N-representability conditions beyond T1 and T2: 8 electrons in 6 orbitals of the cyanate ion with its N–C bond stretched to 1.35 Å

The cyanate ion (CNO⁻, SMILES N#C[O-]), with its N–C bond stretched from 1.17 to 1.35 Å. It lies along z. Bond lengths in Å: C–O 1.21. We keep 8 electrons in 6 localized RHF/cc-pVDZ orbitals, and freeze the other 14. Filled in the mean field: 1 = sp(N), 2 = px(O), 3 = πx(N–C), 4 = πy(N–C). Empty: 5 = πx*(N–C–O), 6 = πy*(N–C–O).

H = Σ h_pq E_pq + ½ Σ (pq|rs)(E_pq E_rs − δ_qr E_ps), where E_pq = a_p†a_q + b_p†b_q, and a and b annihilate up and down electrons. Our bounds are for this finite model, defined by these rounded integrals, with h_pq = h_qp, (pq|rs) = (qp|rs) = (rs|pq) and all others zero. All energies are in millihartree.
h11 = −3461, h22 = −2411, h33 = −3058, h44 = −3058, h55 = −2586, h66 = −2621, h23 = −16, h25 = 189, h35 = −302, h46 = −304
(11|11) = 732, (11|22) = 200, (11|33) = 507, (11|44) = 507, (11|55) = 405, (11|66) = 405, (22|22) = 681, (22|33) = 265, (22|44) = 259, (22|55) = 409, (22|66) = 389, (33|33) = 516, (33|44) = 473, (33|55) = 454, (33|66) = 425, (44|44) = 516, (44|55) = 425, (44|66) = 454, (55|55) = 510, (55|66) = 473, (66|66) = 510
(12|12) = 3, (13|13) = 64, (14|14) = 64, (15|15) = 43, (16|16) = 43, (23|23) = 12, (24|24) = 1, (25|25) = 82, (26|26) = 7, (34|34) = 22, (35|35) = 124, (36|36) = 12, (45|45) = 12, (46|46) = 124, (56|56) = 19
(11|23) = −35, (11|25) = −60, (11|35) = 159, (11|46) = 159, (22|23) = 8, (22|25) = 125, (22|35) = −78, (22|46) = −72, (33|23) = −10, (33|25) = −65, (33|35) = 68, (33|46) = 58, (44|23) = −8, (44|25) = −56, (44|35) = 58, (44|46) = 68, (55|23) = 14, (55|25) = −35, (55|35) = −28, (55|46) = −22, (66|23) = 12, (66|25) = −28, (66|35) = −22, (66|46) = −28
(12|13) = −12, (12|15) = −10, (13|15) = 50, (14|16) = 50, (23|25) = −11, (23|35) = −34, (23|46) = −27, (24|26) = −2, (24|34) = −1, (24|36) = −3, (24|45) = −3, (24|56) = 1, (25|35) = −5, (25|46) = −7, (26|34) = −4, (26|36) = 1, (26|45) = 1, (26|56) = −4, (34|36) = 5, (34|45) = 5, (34|56) = 15, (35|46) = 101, (36|45) = 12, (36|56) = −3, (45|56) = −3

We want a narrow window on the energy E of the lowest singlet. What should we reach for if even the three-index conditions T1 and T2 aren't enough? The variational 2-RDM (two-electron reduced density matrix) lower bound, or bootstrap, is a semidefinite program. Its unknowns are the one- and two-body moments (expectation values), and it minimizes ⟨H⟩ under conditions that the true state meets. The moments that it finds, the minimizer, need not be those of any state. They can be taken real, and averaged over spin rotations and the changes of orbitals' signs that leave H unchanged. We start with the sum rules ⟨N⟩ = 8, ⟨E_pq N⟩ = 8⟨E_pq⟩ and ⟨S²⟩ = 0, and with ⟨O†O⟩ ≥ 0 for every O that removes two electrons (the P condition), adds two (Q) or moves one (G). Once we have added the three-index conditions, we set a target for the gap. At each step we try several further conditions, and keep the cheapest that meets the target, or else the cheapest that gains at least three quarters as much as the best.

For orbital 1, say, α1 = a1†a1, β1 = b1†b1, α1′ = 1 − α1, n1 = E11, m1 = 2 − n1, S1 is its spin, and s1 and d1 project on single and double occupation. A configuration lists the number of electrons in each orbital. The upper bound comes from a trial state, here the lowest singlet eigenvector, at −13086.625. Its main configurations, with their weights rounded down, are 222200 93.8%, 221111 2.3%, 222002 1.3%, 220220 1.3%, 202220 0.33%, 222101 0.16%. Numbers are computed in floating point unless they are called proved. Proved bounds are rounded outwards. Unproved energies and gains can be off by 1 in their last digit, as we round them so that they add up. Working uses the printed numbers, an expectation value given without working uses the unrounded moments, and a 0 may be a small number rounded.

P, Q and G give −13090.157, which leaves a gap of 3.532. We show a few of the moments, rounded, in units of 10⁻⁴. We mostly pick ones that differ a lot from the trial state's, or that a test below depends on.
moment | meaning | trial state | minimizer
d5 | πx*(N–C–O) doubly occupied | 194 | 234
m2m4 | holes in px(O) times holes in πy(N–C) | 16 | 137
m2n6 | holes in px(O) times electrons in πy*(N–C–O) | 17 | 208
m4n6 | holes in πy(N–C) times electrons in πy*(N–C–O) | 857 | 1035
S3·S4 | spin correlation of πx(N–C) and πy(N–C) | −53 | −86
S4·S5 | spin correlation of πy(N–C) and πx*(N–C–O) | 40 | 57
E63E54 | electrons from πx(N–C) to πy*(N–C–O) and from πy(N–C) to πx*(N–C–O) | 851 | 650
Against the trial state, the minimizer changes the terms of H that move no electrons by +6.27. Among the others, it saves most on moving two electrons from πx(N–C) and πy(N–C) to πx*(N–C–O) and πy*(N–C–O) (−3.05), then a pair from πy(N–C) to πy*(N–C–O) (−3.01), then a pair from πx(N–C) to πx*(N–C–O) (−2.24).
With K = n5 + n6 electrons excited, ⟨K(K − 1)⟩/⟨K⟩ would be 1 for double excitations alone. It is 1.05 in the trial state and 1.33 in the minimizer, whose excitations come in larger bunches.

Erdahl's T1 condition is ⟨O†O + OO†⟩ ≥ 0 for any sum O of products of three annihilators. The three-body terms cancel. T2 is like T1, but for products of a creator followed by two annihilators. The negative eigenvalues of the whole T1 matrix, over spin orbitals, add up to −411 in those units, with most weight on products of the orbitals 256 (16%), 355 (11%), 345 (8%) and 266 (8%). Those of T2 add up to −3694, led by 3†26 (7%), 4†26 (6%), 2†34 (5%) and 2†35 (4%).

To find the numbered tests, we scan thousands of simple inequalities at the minimizer, and pick a few that it breaks, favouring short ones with a large estimated gain.

(1) W = S3·S5 − S4·S5 vanishes unless πx*(N–C–O) has an unpaired electron. If only orbital 3 has one too, W ≥ −¾, and if only 4 has, W ≥ −¼. If both have, W is 0 in the quartet and ±½√3 in the doublets. So, rounding down, W ≥ −⅞ s5.
⟨⅞ s5 + S3·S5 − S4·S5⟩ = ⅞(237) + (−165) − 57 ≈ −14.6, which is impossible. The trial state gives 11.1.

(2) X = α3′ + β6 − β4′ takes integer values, so X(X − 1) ≥ 0.
⟨½X(X − 1)⟩ = ⟨β4′ − α3′β4′ + α3′β6 − β4′β6⟩ = 318 − 102 + 96 − 318 = −6, which is impossible. The trial state gives 3.1.

T2′ extends T2 by letting each of its two squares add its own single annihilators, on any of the same orbitals, to O.
Adding all of T1, which costs 2695, leaves 2.403. Adding all of T2′ as well, which costs 30201, leaves 0.351.

Step 1. Together they give −13086.976, which leaves a gap of 0.351. We set a target of 0.03.
moment | meaning | trial state | minimizer
m3 | holes in πx(N–C) | 555 | 568
n6 | electrons in πy*(N–C–O) | 578 | 591
S5·S6 | spin correlation of πx*(N–C–O) and πy*(N–C–O) | −52 | −58
E64² | a pair from πy(N–C) to πy*(N–C–O) | −2296 | −2321
E53E64 | electrons from πx(N–C) to πx*(N–C–O) and from πy(N–C) to πy*(N–C–O) | −2920 | −2955
Against the trial state, the minimizer changes the terms of H that move no electrons by +1.14. Among the others, it saves most on moving two electrons from πx(N–C) and πy(N–C) to πx*(N–C–O) and πy*(N–C–O) (−0.69), then a pair from πy(N–C) to πy*(N–C–O) (−0.30), then a pair from πx(N–C) to πx*(N–C–O) (−0.25).

We can ask that a few orbitals have a positive reduced density matrix, with only the electron numbers and spins that the other orbitals can complete. Its higher moments are new unknowns, shared with any other condition on those orbitals.
A condition's cost is its number of Lagrange multipliers: one for an equation or inequality, and r(r + 1)/2 for each spin block with r rows, which makes 2034 for P, Q and G. Its least eigenvalue is that of its matrix at the current minimizer, in the moments' units, with a row for each distinct product of operators. Its gain is the rise in the bound when we add it and solve again. A density matrix has a row for each allowed state. Higher moments are chosen to make the least eigenvalue as large as possible, even where kept conditions share them.
To search for good orbitals for a type and size of condition, we find its least eigenvalue on up to 20 sets, and try those where it is lowest.
condition | cost | least eigenvalue | gain
density matrix of {2,3,5} | 91 | 0 | 0.000
density matrix of {2,3,4,5} | 507 | −0.02 | 0.013
density matrix of {2,4,5,6} | 507 | −0.02 | 0.008
density matrix of {3,4,5,6} | 507 | −0.55 | 0.102
density matrices of all triples | 1820 | −0.01 | 0.001
We keep the density matrix of {3,4,5,6}, and the gap falls to 0.249.

Step 2. The unit is now 10⁻⁵.
moment | meaning | trial state | minimizer
m3n6 | holes in πx(N–C) times electrons in πy*(N–C–O) | 2852 | 3063
m4n5 | holes in πy(N–C) times electrons in πx*(N–C–O) | 3004 | 3229
n5n6 | electrons in πx*(N–C–O) times electrons in πy*(N–C–O) | 2960 | 3213
E53 | an electron from πx(N–C) to πx*(N–C–O) | −2271 | −2327
E53E64 | electrons from πx(N–C) to πx*(N–C–O) and from πy(N–C) to πy*(N–C–O) | −29196 | −29488

The Brillouin conditions are ⟨[H, E_pq]⟩ = 0, which holds in any eigenstate.
condition | cost | least eigenvalue | gain
Brillouin conditions | 15 | – | 0.003
density matrix of {2,3,5} | 91 | −0.11 | 0.006
density matrix of {1,3,5,6} | 507 | −0.45 | 0.013
density matrix of {2,3,4,5} | 507 | −0.22 | 0.142
density matrix of {2,3,5,6} | 507 | −0.27 | 0.144
density matrix of {2,4,5,6} | 507 | −0.34 | 0.020
The last addition has raised the gain of the density matrix of {2,3,5} from 0.000 to 0.006. We keep the density matrix of {2,3,5,6}, and the gap falls to 0.105.

Step 3.
moment | meaning | trial state | minimizer
n6 | electrons in πy*(N–C–O) | 5777 | 5831
m4n5 | holes in πy(N–C) times electrons in πx*(N–C–O) | 3004 | 3095
n5n6 | electrons in πx*(N–C–O) times electrons in πy*(N–C–O) | 2960 | 3065
E53E64 | electrons from πx(N–C) to πx*(N–C–O) and from πy(N–C) to πy*(N–C–O) | −29196 | −29342
E64E35 | electrons from πy(N–C) to πy*(N–C–O) and from πx*(N–C–O) to πx(N–C) | 7454 | 7391

condition | cost | least eigenvalue | gain
density matrix of {1,2,4} | 91 | 0 | 0.000
density matrix of {1,3,5,6} | 507 | −0.08 | 0.006
density matrix of {1,4,5,6} | 507 | −0.47 | 0.014
density matrix of {2,3,4,5} | 507 | −0.01 | 0.012
density matrix of {2,4,5,6} | 507 | −0.26 | 0.024
The last addition has cut the gain of the density matrix of {2,3,4,5} from 0.142 to 0.012. We keep the density matrix of {2,4,5,6}, and the gap falls to 0.081.

Step 4.
moment | meaning | trial state | minimizer
n6 | electrons in πy*(N–C–O) | 5777 | 5825
m4n5 | holes in πy(N–C) times electrons in πx*(N–C–O) | 3004 | 3083
n5n6 | electrons in πx*(N–C–O) times electrons in πy*(N–C–O) | 2960 | 3044
E53E64 | electrons from πx(N–C) to πx*(N–C–O) and from πy(N–C) to πy*(N–C–O) | −29196 | −29317
E64E35 | electrons from πy(N–C) to πy*(N–C–O) and from πx*(N–C–O) to πx(N–C) | 7454 | 7381
Against the trial state, the minimizer changes the terms of H that move no electrons by +0.409. Among the others, it saves most on moving two electrons from πx(N–C) and πy(N–C) to πx*(N–C–O) and πy*(N–C–O) (−0.218), then two electrons from πy(N–C) and πx*(N–C–O) to πx(N–C) and πy*(N–C–O) (−0.134).

condition | cost | least eigenvalue | gain
density matrix of {1,3,5} | 91 | 0 | 0.000
density matrix of {1,2,3,5} | 507 | −0.02 | 0.001
density matrix of {1,3,5,6} | 507 | −0.07 | 0.005
density matrix of {1,4,5,6} | 507 | −0.44 | 0.012
We keep the density matrix of {1,4,5,6}, and the gap falls to 0.069.

We stop here, at our limit of four steps.

These four additions cost 2028, and fall short of the target. Leaving out each addition in turn would lose 0.253, 0.150, 0.022 and 0.012. With our additions but without T2′, the gap would be 0.483.

For the conditions that we kept, the Lagrange multipliers write H as a constant plus terms with nonnegative expectation values (a sum-of-squares certificate, too long to print). Rounding them and the trial state, checking in exact arithmetic and rounding the result outwards proves −13086.695 ≤ E ≤ −13086.624.
Evaluating the certificate in the trial state shows where the remaining gap is, rounded so as to add up: 0.002 in Q, 0.048 in all of T2′, 0.012 in the density matrix of {3,4,5,6}, 0.004 in the density matrix of {2,3,5,6}, 0.002 in the density matrix of {2,4,5,6} and 0.001 in the density matrix of {1,4,5,6}. The other conditions have under 0.001 each.